Band minimum with Rashba spin–orbit coupling, in a rectangular lattice with plane group p2mm

A spin-½ particle in the infinite plane has H = p² + 0.5 p₁σy − 0.5 p₂σx + V, where p₁ and p₂ are the components of −i∇ along ∇x and across it (on the side of ∇y), and

V = −0.3 C₁ − 0.3 C₂
C₁ = cos x
C₂ = cos x cos y

The coordinates are the phases bᵢ·r of the cell's reciprocal basis, so ∇² = ∂x² + 1.5∂y², with energies in units of ħ²b₁²/2m. Reciprocal vectors G = (h, j) have integer entries, and |G|² = h² + 1.5j². Bound its least energy E₁ over all Bloch vectors.

Bounds are rounded outwards (lower ones down, upper ones up), and squared distances are rounded up. Percentages come from the printed numbers.

Term by term, V ≥ v = −(0.3×1 + 0.3×1) = −0.6. First bound E₀, the least energy of p² + V, whose eigenfunction is positive and so fully symmetric.

function | t = p² | mean square
f₁ = 1 | 0 | 1
f₂ = cos x | 1 | 1/2
f₃ = cos y | 1.5 | 1/2
f₄ = cos x cos y | 2.5 | 1/4
f₅ = cos 2x | 4 | 1/2
f₆ = cos 2x cos y | 5.5 | 1/4

C₁f₁ = f₂
C₂f₁ = f₄
Vf₁ = −0.3 f₂ − 0.3 f₄
C₁f₂ = (1/2) f₁ + (1/2) f₅
C₂f₂ = (1/2) f₃ + (1/2) f₆
Vf₂ = −0.15 f₁ − 0.15 f₃ − 0.15 f₅ − 0.15 f₆

Orthogonal to f₁ and f₂, p² + V ≥ t + v ≥ 1.5 − 0.6 = 0.9. So E = −0.056 is a lower bound if the Schur complement of p² + V − E on f₁ and f₂ is nonnegative. Each other function lowers that by at most the product of its couplings over t + v − E, which leaves [[a, b], [b, c]], with
a = 0.056 − 0.0225/1.956 ≥ 0.0444
c = 0.528 − 0.01125/0.956 − 0.01125/3.456 − 0.005625/4.956 ≥ 0.5118
b = −0.15
As a > 0 and ac ≥ b², E₀ ≥ −0.056. From above, f₁ + u f₂ has energy (−0.3 u + 0.5 u²)/(1 + 0.5 u²), and u = 0.29 gives E₀ ≤ −0.043. More functions give −0.05328 ≤ E₀ ≤ −0.05327.

Without V the least energy is min [p² − 0.5 |p|] = −0.0625, so E₁ ≥ −0.6625. Multiplying the minimizing spinor plane wave by that eigenfunction gives E₁ ≤ E₀ − 0.0625 ≤ −0.1157. Completing squares, H = (p₁ + 0.25σy)² + (p₂ − 0.25σx)² − 0.125 + V. A gauge field, even a matrix one, can't bring the kinetic energy below that of the spinor's modulus, so this diamagnetic inequality gives E₁ ≥ E₀ − 0.125 ≥ −0.1783. Or give a share s of p² to the spin terms and the rest to V, and add the two parts' least energies. These rows include the best of s = 0.1, 0.2, …, 0.9:

s | spin part ≥ | lattice part ≥ | E₁ ≥
0.3 | −0.2084 | −0.0751 | −0.2835
0.5 | −0.1250 | −0.1026 | −0.2276
0.7 | −0.0893 | −0.1585 | −0.2478

V's symmetries, with the spin turned to match, and time reversal leave 1/4 of the zone, a quadrilateral with corners Γ = (0, 0), X = (1/2, 0), Y = (0, 1/2) and S = (1/2, 1/2). Keep 82 spinor waves, and use H ≥ p² − 0.5 |p| − 0.6 on the rest, with |p| ≥ |G| − max |k|, in a Schur complement at energy 0.7, to get a lower matrix. Cut the domain into cells, and let μ be the lower matrix's least eigenvalue at k, which is at most the lowest band there. For any point c, μ − |k − c|² is concave in k, so its least value at the corners bounds the whole cell. With rounded entries, eight triangles give E₁ ≥ −0.1379:

corners | μ there | c | squared distance to c | least difference
Γ, (0, 1/4), (1/4, 1/4) | −0.0672, −0.1223, −0.1085 | (0.1, 0.2) | 0.0700, 0.0138, 0.0263 | −0.1372
Γ, (1/4, 0), (1/8, 1/8) | −0.0672, −0.1167, −0.1214 | (0.18, 0.07) | 0.0398, 0.0123, 0.0076 | −0.1290
(0, 1/4), Y, (1/4, 1/4) | −0.1223, 0.0044, −0.1085 | (0.1, 0.25) | 0.0100, 0.1038, 0.0225 | −0.1323
(1/8, 1/8), (1/4, 0), (1/4, 1/4) | −0.1214, −0.1167, −0.1085 | (0.25, 0.11) | 0.0160, 0.0182, 0.0294 | −0.1379
(1/4, 0), (3/8, 1/8), (1/4, 1/4) | −0.1167, −0.1058, −0.1085 | (0.25, 0.11) | 0.0182, 0.0160, 0.0294 | −0.1379
(1/4, 0), X, (3/8, 1/8) | −0.1167, −0.0674, −0.1058 | (0.3, 0.05) | 0.0063, 0.0438, 0.0141 | −0.1230
(1/4, 1/4), Y, S | −0.1085, 0.0044, 0.0749 | (0.22, 0.28) | 0.0023, 0.1210, 0.1510 | −0.1166
(1/4, 1/4), X, S | −0.1085, −0.0674, 0.0749 | (0.34, 0.16) | 0.0203, 0.0640, 0.1990 | −0.1314

Ritz's value at about (0, 0.201), found by the bisection below, gives E₁ ≤ −0.125829. The slack is the distance to the best upper bound, as a share of E₀ − E₁ ≈ 0.0726. Now bisect the worst cell repeatedly, each half keeping its parent's bound if that is better. Here the corner values and distances aren't rounded.

method | E₁ ≥ | slack | time
diamagnetic | −0.1783 | 72% | –
sharing, s = 0.5 | −0.2276 | 140% | –
two triangles | −0.1659 | 55% | 12 ms
eight triangles | −0.1362 | 14% | 68 ms
30 triangles | −0.12656 | 1.0% | 0.3 s
120 triangles | −0.125830 | 0.0014% | 1.1 s

So −0.125830 ≤ E₁ ≤ −0.125829. At Γ the band is at least −0.0672, so the minimum isn't there. The spin terms gain between 1.16 and 1.17 times what they do without V. At other couplings:

spin–orbit terms times | E₀ − E₁ | without V | a near-best k
0.5 | [0.0181, 0.0182] | 0.0156 | (0, 0.10)
1 | [0.0725, 0.0726] | 0.0625 | (0, 0.20)
1.5 | [0.1668, 0.1669] | 0.1406 | (0.35, 0.22)